From density inequalities to an energy bound: Gd⁵¹⁺

Gd⁵¹⁺ (aluminium-like gadolinium) has 13 electrons and a fixed nucleus, with H = Σᵢ(−½∇ᵢ² − 64/rᵢ) + W (continuum, nonrelativistic, atomic units), where W sums 1/rᵢⱼ over 78 pairs. A state with density ρ has kinetic energy T ≥ K∫ρ^(5/3) with K = 2.235 (Lieb–Thirring, with Frank, Hundertmark, Jex and Nam's constant), and ⟨W⟩ ≥ D(ρ) − C∫ρ^(4/3) with C = 1.68 (Lieb–Oxford), where D is the Hartree energy. Use them to bound Gd⁵¹⁺'s lowest energy E.

Bounds are rounded outwards (lower ones down, upper ones up). Gaps and percentages come from the printed numbers.

The Hartree–Fock determinant [Ne] 3s² 3p ²P° gives E ≤ −8155. It has T = 8156 against K∫ρ^(5/3) = 5920, and a repulsion 117 below its Hartree energy against the allowance C∫ρ^(4/3) = 246 (ρ spherically averaged). So Lieb–Thirring gives away 2236, or 27% of T, and Lieb–Oxford 129.

Without W, Lieb–Thirring gives E ≥ −1.471 × 64² × 13^(1/3) ≥ −14168, where the exact shells give −64²(2/2 + 8/8 + 3/18) ≥ −8875. To keep W, use D(ρ) ≥ ∫Vρ − D(σ), which drops D(ρ − σ) ≥ 0. Here σ is a sum of Gaussians of charges q and radii a, with the potential V = Σq erf(r/a)/r. Then E ≥ 13μ − D(σ) + ∫min[Kρ^(5/3) − Cρ^(4/3) − (64/r − V + μ)ρ], minimized over ρ at each point. With (q, a) = (0.12, 0.0021), (0.76, 0.0098), (3, 0.03), (9.2, 0.08) and μ = −260, E ≥ −13342. That is still 4467 below the bare shells.

Instead, apply Lieb–Thirring only to a share ε of T, just to tame the concave term, and keep the rest exact. As f(ρ) = εKρ^(5/3) − Cρ^(4/3) ≥ −C²ρ/(4εK), that costs about εT + 13C²/(4εK) = 8156ε + 4.10/ε, which suggests ε ≈ 0.022. The full bound is best at ε = 0.022, which leaves 13 electrons in h = −0.489∇² − 64/r + V − C²/(0.088K), a shift of about 14.4. Then (q, a) = (1.4, 0.014), (7.1, 0.064), (4.5, 0.17) gives D(σ) ≤ 829.0 (the unrounded sum of self-energies near 55.9, 314, 47.5 and cross terms near 171, 41.7, 198) and, per electron, the lower bounds 1s² −1893.8, 2s² −416.3, 2p⁶ −403.8, 3s² −180.1, 3p −175.6, so E ≥ −7578.8 − 829.0 ≥ −8408.

A better line under f is a tangent to its convex envelope g, taken at the local value of σ: f(ρ) ≥ g(σ) + g′(σ)(ρ − σ). For ε = 0.028, g = f above ρ = (C/(2εK))³ = 2418, where the determinant has about 3.5 electrons. Now h = −0.486∇² − 64/r + V + g′(σ), with (q, a) = (0.21, 0.0076), (1.3, 0.017), (7.2, 0.065), (4.4, 0.18). The tables give its terms at a few radii (adding V's parts as rounded), and then its filled levels beside the unscreened ones.

r | σ | V | g′(σ)
0.01 | 53600 | 20 + 77 + 124 + 28 = 249 | 63.8
0.02 | 16400 | 10 + 59 + 121 + 27 = 217 | 10.4
0.05 | 2740 | 4 + 26 + 104 + 27 = 161 | −10.9
0.1 | 541 | 2 + 13 + 70 + 25 = 110 | −11.3
0.2 | 39.8 | 1.0 + 6.5 + 36.0 + 19.4 = 62.9 | −11.3
0.5 | 0.0604 | 0.4 + 2.6 + 14.4 + 8.8 = 26.2 | −11.3

subshell | electrons | −64²/(1.944n²) | determinant's orbital energy | level ≥
1s | 2 | −2107 | −1882 | −1869.8
2s | 2 | −527 | −409 | −413.0
2p | 6 | −527 | −397 | −402.4
3s | 2 | −234 | −168 | −177.1
3p | 1 | −234 | −164 | −173.2

With D(σ) ≤ 831.2 (the unrounded sum of self-energies near 2.31, 39.7, 318, 42.9 and cross terms near 16.5, 26.1, 5.79, 157, 35.7, 187) and ∫[σg′(σ) − g(σ)] ≤ 43.0, E ≥ −7507.4 − 831.2 − 43.0 ≥ −8382. Other shares, with σ refitted, give:

ε | constant shift: E ≥ | tangent: E ≥ | gain
0.007 | −8683 | −8683 | none
0.01 | −8532 | −8532 | none
0.06 | −8622 | −8431 | 191
0.1 | −8975 | −8524 | 451

Evaluating each step in the determinant splits the gap (uncertified):

step | constant, ε = 0.022 | tangent, ε = 0.028
Lieb–Oxford | 129.0 | 129.0
Lieb–Thirring on εT | 49.2 | 62.6
replacing f by a line | 70.9 | 31.3
D(ρ − σ) | 0.3 | 0.2
the rest (orbital relaxation, mesh and rounding) | 3.6 | 3.9

The pointwise, constant and tangent bounds miss the determinant by 64%, 3.1% and 2.8% of its energy. In the last, Lieb–Oxford causes 57% of the gap. The bound −8382 closes 68% of the bare shells' gap. Onsager's smearing, which needs no share of T, gives the best bound, E ≥ −8259. The pointwise, constant and tangent bounds took 0.4, 0.8 and 4 seconds, but the constant one started from the σ of Onsager's bound, which took 2.